Sobolev-type inequalities for a quadratic-plus-cubic potential on the line

(a) A particle on the line has H = −d²/dx² + V with V = |x|³/2 + x² (ħ²/2m = 1). E₀ is its lowest energy. Bound E₀ from below by integrals over the classically allowed region.
(b) As in (a), with V = 4|x|³ + x².
(c) As in (a), with V = 9|x|³ + x².

Bounds are rounded outwards (lower ones down, upper ones up), and integrals are rounded up. Gaps and percentages come from the rounded numbers as printed.

(a) The ground state has no node, so work among even states. By symmetry all formulas are written for x > 0.

On the line, a well −v binds with energy at most κ², where κ^(2p − 1) = Cₚ∫vᵖ, C₁ = 1/2, C₂ = 3/16 and C₃ = 5/36 (Keller's sharp form of Sobolev's inequality). V increases, so with μ = V(R) it is at least μ − v, where v = μ − V on |x| < R and 0 elsewhere.

With x = Rs, μ − V = a(1 − s³) + b(1 − s²), where a = R³/2 and b = R². With Iₚ = ∫vᵖ over (0, R), E₀ ≥ μ − (2CₚIₚ)^(2/(2p − 1)).

I₁ = R(3a/4 + 2b/3) = 3R⁴/8 + 2R³/3. At R = 0.8, with each term rounded up, that is at most 0.1536 + 0.3414 = 0.495, so E₀ ≥ (1/2)·0.8³ + 0.8² − (0.495)² = 26039/40000 > 0.6509.

I₂ = R(9a²/14 + 7ab/6 + 8b²/15) = 9R⁷/56 + 7R⁶/12 + 8R⁵/15. At R = 1.3, with each term rounded up, that is at most 1.009 + 2.816 + 1.981 = 5.806, so E₀ ≥ (1/2)·1.3³ + 1.3² − ((3/8)·5.806)^(2/3) > 1.1086.

I₃ = R(81a³/140 + 67a²b/42 + 59ab²/40 + 16b³/35) = 81R¹⁰/1120 + 67R⁹/168 + 59R⁸/80 + 16R⁷/35. At R = 1.5, with each term rounded up, that is at most 4.18 + 15.34 + 18.91 + 7.82 = 46.25, so E₀ ≥ (1/2)·1.5³ + 1.5² − ((5/18)·46.25)^(2/5) > 1.1608.

Upper bound. The mean energy of any trial state is at least E₀. The state ψ = e^(−a²x²/2) has ⟨xⁿ⁺²⟩/⟨xⁿ⟩ = (n + 1)/(2a²) and ⟨x⟩ = 1/(√π·a), and kinetic energy a²/2. So ⟨H⟩ = a²/2 + 1/(2√π·a³) + 1/(2a²), which has a minimum near a = 1.15, and a = 23/20 gives E₀ ≤ 529/800 + 4000/(12167√π) + 200/529 < 1.2249.

So 1.1608 ≤ E₀ ≤ 1.2249, a gap of 5.2% of the zero-point energy. Numerically (uncertified) E₀ ≈ 1.22363. On the same scale the lower bounds 0.6509, 1.1086 and 1.1608 miss it by 47%, 9.4% and 5.1%, and the upper by 0.10%.

(b) With x = Rs, μ − V = a(1 − s³) + b(1 − s²), where a = 4R³ and b = R².

I₁ = R(3a/4 + 2b/3) = 3R⁴ + 2R³/3. At R = 0.7, with each term rounded up, that is at most 0.7203 + 0.2287 = 0.949, so E₀ ≥ 4·0.7³ + 0.7² − (0.949)² > 0.961.

I₂ = R(9a²/14 + 7ab/6 + 8b²/15) = 72R⁷/7 + 14R⁶/3 + 8R⁵/15. At R = 1, with each term rounded up, that is at most 10.29 + 4.67 + 0.54 = 15.5, so E₀ ≥ 4 + 1 − ((3/8)·15.5)^(2/3) > 1.767.

I₃ = R(81a³/140 + 67a²b/42 + 59ab²/40 + 16b³/35) = 1296R¹⁰/35 + 536R⁹/21 + 59R⁸/10 + 16R⁷/35. At R = 1.1, with each term rounded up, that is at most 96.1 + 60.2 + 12.7 + 0.9 = 169.9, so E₀ ≥ 4·1.1³ + 1.1² − ((5/18)·169.9)^(2/5) > 1.861.

Upper bound. The state ψ = e^(−a²x²/2) has ⟨xⁿ⁺²⟩/⟨xⁿ⟩ = (n + 1)/(2a²) and ⟨x⟩ = 1/(√π·a), and kinetic energy a²/2. So ⟨H⟩ = a²/2 + 4/(√π·a³) + 1/(2a²), which has a minimum near a = 1.53, and a = 3/2 gives E₀ ≤ 9/8 + 32/(27√π) + 2/9 < 2.016.

So 1.861 ≤ E₀ ≤ 2.016, a gap of 7.7% of the zero-point energy. Numerically (uncertified) E₀ ≈ 2.0069. On the same scale the lower bounds 0.961, 1.767 and 1.861 miss it by 52%, 12% and 7.3%, and the upper by 0.45%.

(c) With x = Rs, μ − V = a(1 − s³) + b(1 − s²), where a = 9R³ and b = R².

I₁ = R(3a/4 + 2b/3) = 27R⁴/4 + 2R³/3. At R = 0.6, with each term rounded up, that is at most 0.875 + 0.144 = 1.019, so E₀ ≥ 9·0.6³ + 0.6² − (1.019)² > 1.265.

I₂ = R(9a²/14 + 7ab/6 + 8b²/15) = 729R⁷/14 + 21R⁶/2 + 8R⁵/15. At R = 0.9, with each term rounded up, that is at most 24.91 + 5.59 + 0.32 = 30.82, so E₀ ≥ 9·0.9³ + 0.9² − ((3/8)·30.82)^(2/3) > 2.259.

I₃ = R(81a³/140 + 67a²b/42 + 59ab²/40 + 16b³/35) = 59049R¹⁰/140 + 1809R⁹/14 + 531R⁸/40 + 16R⁷/35. At R = 1, with each term rounded up, that is at most 421.8 + 129.3 + 13.3 + 0.5 = 564.9, so E₀ ≥ 9 + 1 − ((5/18)·564.9)^(2/5) > 2.444.

Upper bound. The state ψ = e^(−a²x²/2) has ⟨xⁿ⁺²⟩/⟨xⁿ⟩ = (n + 1)/(2a²) and ⟨x⟩ = 1/(√π·a), and kinetic energy a²/2. So ⟨H⟩ = a²/2 + 9/(√π·a³) + 1/(2a²), which has a minimum near a = 1.76, and a = 7/4 gives E₀ ≤ 49/32 + 576/(343√π) + 8/49 < 2.642.

So 2.444 ≤ E₀ ≤ 2.642, a gap of 7.5% of the zero-point energy. Numerically (uncertified) E₀ ≈ 2.6301. On the same scale the lower bounds 1.265, 2.259 and 2.444 miss it by 52%, 14% and 7.1%, and the upper by 0.45%.